A biaxial molecular magnet of spin 33/2 in a field along its hard axis: bounds from sums of squares

A giant spin has the anisotropy D S_z² + E′(S_x² − S_y²), with D = −1 and E′ = 0.1, so that z is its easy axis and x its hard one. The Zeeman field is (80, 0, 0). On the 34 states of S = 33/2, with [S_x, S_y] = iS_z,
H = 0.1 S_x² − 0.1 S_y² − S_z² − 80 S_x.
Bound the lowest eigenvalue E.

Bounds are rounded outwards (lower ones down, upper ones up). Gaps and percentages come from the printed numbers, unless stated otherwise.

A coherent state along the unit vector n has ⟨S_x²⟩ = 264 n_x² + 8.25, so ⟨H⟩ = 26.4 n_x² − 26.4 n_y² − 264 n_z² − 1320 n_x − 8.25. At n = (1, 0, 0), E ≤ −1301.850. At the unrounded minimum the curvatures of ⟨H⟩/S are 44.80 and 73.60, so harmonic fluctuations would lower its −1301.8500 by (√73.60 − √44.80)²/4, to −1302.7390 (uncertified). With m the projection on the unrounded best n, the states m = 31/2 and 29/2 lie 59.2 and 120 above m = 33/2, and |⟨33/2|H|29/2⟩| ≈ 10.3. Mixing m ≥ 29/2 gives E ≤ −1302.7366, m ≥ 25/2 gives E ≤ −1302.7537 and m ≥ 17/2 gives E ≤ −1302.7540.

Berezin–Lieb. H is an integral over coherent-state projectors, which resolve the identity, of a function found by S_x → 17.5 n_x and S_x² → 17.5·18 n_x² − 8.75. So E is at least that function's minimum on the sphere. The function is 31.5 n_x² − 31.5 n_y² − 315 n_z² − 1400 n_x + 8.75. Adding 667.8 (n² − 1) and completing squares, E ≥ 8.75 − 667.8 − 700²/699.3 ≥ −1359.751.

Real squares. Adding 2.25 times the Casimir S_x² + S_y² + S_z² = 288.75 gives H + 649.6875 = 2.35 S_x² + 2.15 S_y² + 1.25 S_z² − 80 S_x. Completing each square, E ≥ −649.6875 − 40²/2.35 ≥ −1330.539. Equality would need the sharp values S_x ≈ 17.0, S_y = 0 and S_z = 0, against ΔS_y ΔS_z ≥ |⟨S_x⟩|/2 ≈ 8.5.

Complex squares are positive too, and bring in the commutators:
A = 2.376 S_x − 39.167, A†A = 5.645376 S_x² − 186.121584 S_x + 1534.053889,
B = 1.276 S_z − 1.666 iS_y, B†B = 2.775556 S_y² + 1.628176 S_z² − 2.125816 S_x.
With 2.276 times the Casimir,
H + 657.195 = 2.376 S_x² + 2.176 S_y² + 1.276 S_z² − 80 S_x = A†A/2.376 + B†B/1.276 + r S_y² − 39.167²/2.376,
where r = 2.176 − 1.666²/1.276 ≈ 0.00080 > 0. So E ≥ −657.195 − 39.167²/2.376 ≥ −1302.841.

Diagonalization gives E ≤ −1302.754023, which is about 0.904 below the best coherent state's −1301.8500. Gaps are shares of that 0.904. The ground state's unrounded moments give ⟨A†A/2.376⟩ ≈ 0.074, ⟨B†B/1.276⟩ ≈ 0.0070 and ⟨r S_y²⟩ ≈ 0.0052. The harmonic estimate is too high by 1.7%. The best sums of squares of polynomials of degree d in the spin give these bounds, beside the (uncertified) moments of their dual solutions. Each row has its own certificate, which isn't printed, so d = 1 can beat the rounded squares above.
d | operators | E ≥ | gap | ⟨S_x²⟩ | ⟨S_y²⟩ | ⟨S_z²⟩ | ⟨S_x⟩ | time
1 | 4 | −1302.835524 | 9.0% | 271.68 | 6.31 | 10.76 | 16.48 | 20 ms
2 | 9 | −1302.754024 | 0.00011% | 271.77 | 6.46 | 10.52 | 16.48 | 70 ms
exact | – | −1302.754024 | – | 271.77 | 6.46 | 10.52 | 16.48 | –

For other spins, with the linear terms multiplied by S/16.5, the energy, that scale and each method's gap are below. The row S = 33/2 uses the figures above, and the others unrounded ones.
S | E ≤ | scale | Berezin–Lieb | real squares | d = 1 | d = 2
4 | −78.359 | 0.183 | 7281% | 3473% | 42% | ≤0.01%
8 | −308.715 | 0.413 | 6622% | 3202% | 19% | ≤0.01%
33/2 | −1302.754 | 0.904 | 6305% | 3074% | 9.0% | 0.00011%
33 | −5191.110 | 1.86 | 6159% | 3015% | 4.4% | ≤0.01%
66 | −20724.474 | 3.77 | 6088% | 2987% | 2.2% | ≤0.01%